Shooting with a truncated series for a quadratic-plus-sextic potential in four dimensions

(a) A particle in four dimensions has H = −∇² + V with V = r⁶/4 − r²/4 (ħ²/2m = 1). E₀ is its lowest energy with angular momentum ℓ = 1. Enclose E₀ with a few terms of a Taylor series.
(b) As in (a), with V = r⁶ − r²/4.
(c) As in (a), with V = 2r⁶ − r²/4.

(a) Writing ψ = rYf(r), with Y a spherical harmonic, makes f a radial function in 6 dimensions, with ∇²f = f″ + 5f′/r and weight r⁵.

Solve (H − E)Pφ = 0 by a series P = Σcₙrⁿ with c₀ = 1, and cut it off, leaving (H − E)Pφ = Rφ. If P > 0 and R ≥ 0, Barta's inequality gives E₀ ≥ E. If R ≤ 0 up to a first zero of P, then Pφ cut off there is a trial state, and E₀ ≤ E.

With E = 13/2 and φ = e^(−5r²/4), n(n + 4)cₙ = (5n − 3/2)cₙ₋₂ − (13/2)cₙ₋₄ + (1/4)cₙ₋₈. So c₂ = (17/2)/12 = 17/24 and c₄ = (629/48 − 13/2)/32 = 317/1536. Stopping there,
  P = 317r⁴/1536 + 17r²/24 + 1 > 0
  R = 317r¹⁰/6144 + 17r⁸/96 − 3353r⁶/3072 + 3925r⁴/3072 = (317/6144)r⁶(r² − 2)² + (589/1536)r⁴(r² − 7/4)² + 17r⁶/384 + 2539r⁴/24576 ≥ 0
so E₀ ≥ 13/2 = 6.5.

With E = 8 and φ = e^(−r²), n(n + 4)cₙ = (4n − 4)cₙ₋₂ − (17/4)cₙ₋₄ + (1/4)cₙ₋₈. So c₂ = 4/12 = 1/3, c₄ = (4 − 17/4)/32 = −1/128 and c₆ = (−5/32 − 17/12)/60 = −151/5760. Stopping there,
  P(3) = 1 + 3 − 81/128 − 12231/640 < 0
  −R = 151r¹²/23040 + r¹⁰/512 − 4487r⁸/23040 + 10387r⁶/23040 = r⁶(r² − 3)²(151r²/23040 + 317/7680) + r⁶(457/5760 − 7r²/1152) ≥ 0 up to r = 3
so E₀ ≤ 8.

So 6.50 ≤ E₀ ≤ 8.00, a gap of 20% of the height above the bottom of the well (7.34). Numerically (uncertified) E₀ ≈ 7.246. On the same scale the lower bound misses it by 10%, and the upper by 10%.

(b) With E = 9 and φ = e^(−7r²/4), n(n + 4)cₙ = (7n − 2)cₙ₋₂ − (25/2)cₙ₋₄ + cₙ₋₈. So c₂ = 12/12 = 1 and c₄ = (26 − 25/2)/32 = 27/64. Stopping there,
  P = 27r⁴/64 + r² + 1 > 0
  R = 27r¹⁰/64 + r⁸ − 547r⁶/128 + 35r⁴/8 = r⁴(r² − 3/2)²(27r²/64 + 35/18) + 185r⁸/576 + 469r⁶/768 ≥ 0
so E₀ ≥ 9.

With E = 12 and φ = e^(−r²), n(n + 4)cₙ = (4n − 8)cₙ₋₂ − (17/4)cₙ₋₄ + cₙ₋₈. So c₂ = 0/12 = 0 and c₄ = (−17/4)/32 = −17/128. Stopping there,
  P(2) = 1 − 17/8 < 0
  −R = 17r¹⁰/128 − 801r⁶/512 + 17r⁴/8 = r⁴(r² − 2)²(17r²/128 + 17/32) + 15r⁶/512 ≥ 0 up to r = 2
so E₀ ≤ 12.

So 9.0 ≤ E₀ ≤ 12.0, a gap of 28% of the height above the bottom of the well (10.6). Numerically (uncertified) E₀ ≈ 10.54. On the same scale the lower bound misses it by 15%, and the upper by 14%.

(c) With E = 11 and φ = e^(−2r²), n(n + 4)cₙ = (8n − 3)cₙ₋₂ − (65/4)cₙ₋₄ + 2cₙ₋₈. So c₂ = 13/12 and c₄ = (377/12 − 65/4)/32 = 91/192. Stopping there,
  P = 91r⁴/192 + 13r²/12 + 1 > 0
  R = 91r¹⁰/96 + 13r⁸/6 − 4379r⁶/768 + 715r⁴/192 = r⁴(r² − 1)²(91r²/96 + 715/192) + 65r⁸/192 + 613r⁶/768 ≥ 0
so E₀ ≥ 11.

With E = 27/2 and φ = e^(−7r²/4), n(n + 4)cₙ = (7n − 13/2)cₙ₋₂ − (25/2)cₙ₋₄ + 2cₙ₋₈. So c₂ = (15/2)/12 = 5/8, c₄ = (215/16 − 25/2)/32 = 15/512 and c₆ = (1065/1024 − 125/16)/60 = −1387/12288. Stopping there,
  P(2) = 1 + 5/2 + 15/32 − 1387/192 < 0
  −R = 1387r¹²/6144 − 15r¹⁰/256 − 65395r⁸/24576 + 32387r⁶/8192 = (1387/6144)r⁸(r² − 2)² + (1297/1536)r⁶(r² − 17/8)² + 203r⁸/8192 + 13811r⁶/98304 ≥ 0 up to r = 2
so E₀ ≤ 27/2 = 13.5.

So 11.00 ≤ E₀ ≤ 13.50, a gap of 20% of the height above the bottom of the well (12.7). Numerically (uncertified) E₀ ≈ 12.630. On the same scale the lower bound misses it by 13%, and the upper by 6.9%.